An electron and a repulsive charge in a disc with a harmonic potential: local-energy bounds

In effective atomic units, H = −½∇² + 1/r + 0.125r² acts in the 2D continuum region r < 2, with ψ = 0 at r = 2. States go as e^(imφ). Bound E, the lowest level with m = −2, from both sides. Levels are counted within that sector.

Bounds, including intermediate ones, are rounded outwards (lower ones down, upper ones up). Gaps and shortfalls come from the printed numbers.

Since 1/r + 0.125r² ≥ 0.944, and the lowest level without it is at least 3.296, E ≥ 4.240.

Put r = 2x and write the radial function as r² f(x). On 0 < x < 1,
  Hf = [−x f″ − 5f′ + (4 + 4x³)f]/(8x).
The boundary condition is f(1) = 0. If f > 0 inside, E lies between the extremes of the local energy e = Hf/f (Barta). For e to stay finite, f needs f′(0) = (4/5)f(0) (the cusp) and f″(1) = −5f′(1).

For f = a₀ + a₁x + a₂x² + a₃x³ that means 4a₀ − 5a₁ = 0, a₀ + a₁ + a₂ + a₃ = 0 and 5a₁ + 12a₂ + 21a₃ = 0, so f = 45 + 36x − 169x² + 88x³ = (1 − x)(45 + 81x − 88x²). Then e = (543 − 88x + 45x² + 81x³ − 88x⁴)/(90 + 162x − 176x²), which is least near x = 0.48 and greatest at x = 1, so 4.05 ≤ E ≤ 493/76.

Degree 5 allows:
  f = (1 − x)(5 + 9x − 3x² − 15x³ + 8x⁴) = 5 + 4x − 12x² − 12x³ + 23x⁴ − 8x⁵,
  f′ = 4 − 24x − 36x² + 92x³ − 40x⁴,
  f″ = −24 − 72x + 276x² − 160x³,
  8x·Hf = 160x + 204x² − 764x³ + 468x⁴ − 80x⁵ − 48x⁶ + 92x⁷ − 32x⁸,
  e = (40 + 91x − 100x² + 17x³ − 3x⁴ − 15x⁵ + 8x⁶)/(10 + 18x − 6x² − 30x³ + 16x⁴).
Expand both polynomials in x^j(1 − x)^(6 − j):
j | numerator | denominator | ratio
0 | 40 | 10 | 4.000
1 | 331 | 78 | 4.244
2 | 955 | 234 | 4.081
3 | 1327 | 326 | 4.071
4 | 958 | 220 | 4.355
5 | 325 | 68 | 4.779
6 | 38 | 8 | 4.750
The denominators are positive, so f has no other zero and e is a weighted mean of the ratios. Rows 0 and 5, rounded outwards, prove 4.000 ≤ E ≤ 4.780.

Degree 9 does better:
  f = (1 − x)(70 + 126x − 59x² − 185x³ − 2x⁴ + 151x⁵ − 11x⁶ − 61x⁷ + 21x⁸) = 70 + 56x − 185x² − 126x³ + 183x⁴ + 153x⁵ − 162x⁶ − 50x⁷ + 82x⁸ − 21x⁹,
  f′ = 56 − 370x − 378x² + 732x³ + 765x⁴ − 972x⁵ − 350x⁶ + 656x⁷ − 189x⁸,
  f″ = −370 − 756x + 2196x² + 3060x³ − 4860x⁴ − 2100x⁵ + 4592x⁶ − 1512x⁷,
  8x·Hf = 2444x + 1906x² − 6080x³ − 5929x⁴ + 9592x⁵ + 2698x⁶ − 7340x⁷ + 3397x⁸ − 732x⁹ − 200x¹⁰ + 328x¹¹ − 84x¹²,
  e = (2444 + 4350x − 1730x² − 7659x³ + 1933x⁴ + 4631x⁵ − 2709x⁶ + 688x⁷ − 44x⁸ − 244x⁹ + 84x¹⁰)/(560 + 1008x − 472x² − 1480x³ − 16x⁴ + 1208x⁵ − 88x⁶ − 488x⁷ + 168x⁸).
Expand both polynomials in x^j(1 − x)^(10 − j):
j | numerator | denominator | ratio
0 | 2444 | 560 | 4.3643
1 | 28790 | 6608 | 4.3568
2 | 147400 | 33800 | 4.3609
3 | 428381 | 98232 | 4.3609
4 | 778520 | 178680 | 4.3571
5 | 922498 | 211728 | 4.3570
6 | 721616 | 165480 | 4.3607
7 | 368557 | 84560 | 4.3585
8 | 118372 | 27208 | 4.3506
9 | 21786 | 5000 | 4.3572
10 | 1744 | 400 | 4.3600
Rows 8 and 0 prove 4.3506 ≤ E ≤ 4.3643. Subdivision sharpens that to 4.3560 ≤ E ≤ 4.3643, with e least near x = 0.83.

The next level in the sector is Δ ≈ 5.75 higher. Polynomials fitted to flatten e about a numerical solution's energy, checked exactly, give:
degree | lower | upper | gap/Δ | seconds
5 | 4.24 | 4.47 | 0.040 | 0.008
7 | 4.350 | 4.365 | 0.0026 | 0.01
9 | 4.35726 | 4.35780 | 9.4e-5 | 0.02
11 | 4.357530 | 4.357544 | 2.4e-6 | 0.02
14 | 4.357537069 | 4.357537092 | 4.0e-9 | 0.02

At E ≈ 4.358 the eigenfunction's series begins 1 + 0.8x − 2.64x² − 1.83x³ + 2.77x⁴ + 1.74x⁵, and f/70 begins 1 + 0.8x − 2.64x² − 1.8x³ + 2.61x⁴ + 2.19x⁵. The printed f of degree 9 has ⟨r⟩ ≈ 1.261, against 1.261 for the eigenfunction (both uncertified). Its bounds are 0.0014 Δ apart, while its mean energy is only 2.2e-8 Δ above E (from unrounded values). The comparison bound falls short of the best upper bound by 0.020 Δ (potential's minimum).

Local-energy bounds on the lowest level at four values of m:
m | lower | upper
0 | 2.2774 | 2.2775
1 | 3.0051 | 3.0052
2 | 4.3575 | 4.3576
3 | 6.1025 | 6.1026
So E lies above the lowest levels of m = 0 and 1, and below every level of m = 3.